A four-state model of the occupation of 3a″ in trans-HNPH, bounded by hand

HNPH is a chain H–N–P–H′ with dihedral angle τ (0° is cis), with z pointing from N to P and H in the yz plane on the +y side. It has N–H = 1.03 Å, N–P = 1.59 Å, P–H′ = 1.45 Å, ∠HNP = 109°, ∠H′PN = 99° and τ = 180°. Take the Coulomb Hamiltonian Ĥ of 8 electrons (16 more are frozen) in 8 orbitals: 8a′² 9a′² 2a″² 10a′² of Hartree–Fock (RHF) in cc-pVDZ, and the 4 virtual combinations closest to the STO-3G space. A is the occupation of 3a″, the number of electrons in that orbital.

Keep only the RHF determinant Φ and the normalized parts 2a″² → 3a″² of ĤΦ, 8a′ 2a″ → 3a″ 13a′ of ĤΦ and 2a″ 10a′ → 3a″ 12a′ of ĤΦ. In that order, rounding defines a finite model. With rows separated by semicolons, the energy above Φ's, in 0.01 Eh, is
H = [0, 13, 11, 8; 13, 58, 10, 7; 11, 10, 131, 3; 8, 7, 3, 97],
and A = 0.1B, with
B = [0, 0, 0, 0; 0, 20, 0, 0; 0, 0, 10, 0; 0, 0, 0, 10].
Enclose ⟨B⟩ in the lowest eigenvector ψ of H, whose eigenvalue is E₀. Bounds are rounded outwards.

The bounds on s² and 2sΔ, and the second proof's energy U, are rounded up before they are used. Widths and the percentage come from the printed numbers.

Without its first row and column, H has Gershgorin discs that start at 58 − 10 − 7 = 41, 131 − 10 − 3 = 118 and 97 − 7 − 3 = 87. By interlacing, its second eigenvalue is at least β = 41. The discs of B give 0 ≤ B ≤ 20. A trial vector with mean energy U and variance σ² is within an angle of ψ whose sine s obeys s² ≤ σ²/(σ² + (β − U)²). If B has mean b and variance Δ² in it, splitting ψ along and across it gives b − 2sΔ − s²(b − 0) ≤ ⟨B⟩ ≤ b + 2sΔ + s²(20 − b).

Φ itself has U = b = 0, σ² = 13² + 11² + 8² = 354 and Δ² = 0. So s² ≤ 354/(354 + 41²) ≈ 0.174, 2sΔ ≤ 0, and ⟨B⟩ lies in [0.0, 3.5].

First-order perturbation theory gives (1, −13/58, −11/131, −8/97), and 20 times that rounds to v = (20, −4, −2, −2). Then v·v = 424, Hv = (−90, −6, −88, −68) and Bv = (0, −80, −20, −20), so U = −1464/424 ≈ −3.4528, σ² = 20504/424 − U² ≈ 36.436, b = 400/424 ≈ 0.943 and Δ² = 7200/424 − b² ≈ 16.09. So s² ≤ 36.436/(36.436 + 44.453²) ≈ 0.0182, 2sΔ ≤ 1.09, and ⟨B⟩ lies in [−0.2, 2.4].

Correcting each entry but the first by its residual over H_ii − U gives (20, −4 + 19.8/61.5, −2 + 94.9/134.5, −2 + 74.9/100.5), and 5 times that rounds to v = (100, −18, −6, −6). Then v·v = 10396, Hv = (−348, 154, 116, 74) and Bv = (0, −360, −60, −60), so U = −38712/10396 ≈ −3.72374, σ² = 163752/10396 − U² ≈ 1.8852, b = 7200/10396 ≈ 0.693 and Δ² = 136800/10396 − b² ≈ 12.68. So s² ≤ 1.8852/(1.8852 + 44.724²) ≈ 0.000942, 2sΔ ≤ 0.219, and ⟨B⟩ lies in [0.47, 0.93].

A second proof needs no gap. If H + λB − L is positive, its mean in ψ gives λ⟨B⟩ ≥ L − E₀ ≥ L − U, with U = −3.723 from the last v. Each L is just under the lowest eigenvalue of H + λB, found numerically, at the best of 12 round λ of each sign. For λ = 0.5 and L = −3.394 that matrix is [3.394, 13, 11, 8; 13, 71.394, 10, 7; 11, 10, 139.394, 3; 8, 7, 3, 105.394]. Eliminating from the last row up, exactly but shown rounded, leaves [2.7868, 12.4687, 10.7723; 12.4687, 70.9291, 9.8007; 10.7723, 9.8007, 139.3086], then [1.9538, 11.7108; 11.7108, 70.2396], and finally 1.9538 − 11.7108²/70.2396 ≈ 0.001. All pivots are positive, so ⟨B⟩ ≥ (−3.394 + 3.723)/0.5 = 0.658.

For λ = −0.2 and L = −3.91 that matrix is [3.91, 13, 11, 8; 13, 57.91, 10, 7; 11, 10, 132.91, 3; 8, 7, 3, 98.91]. Eliminating from the last row up, exactly but shown rounded, leaves [3.2629, 12.4338, 10.7574; 12.4338, 57.4146, 9.7877; 10.7574, 9.7877, 132.819], then [2.3917, 11.6411; 11.6411, 56.6933], and finally 2.3917 − 11.6411²/56.6933 ≈ 0.001. All pivots are positive, so ⟨B⟩ ≤ (−3.91 + 3.723)/(−0.2) = 0.935.

The second proof's interval is 1.7 times narrower than the first proof's best. Together they put ⟨B⟩ in [0.658, 0.93], and this model's ⟨A⟩ in [0.0658, 0.093]. Diagonalization (uncertified) gives E₀ = −3.742, a second eigenvalue of 57.3 against β = 41, and ⟨B⟩ = 0.790, of whose size the width is 34%. With all ¹A′ states of these orbitals, ⟨A⟩ would be 0.08; the bounds cover neither the truncation nor the rounding.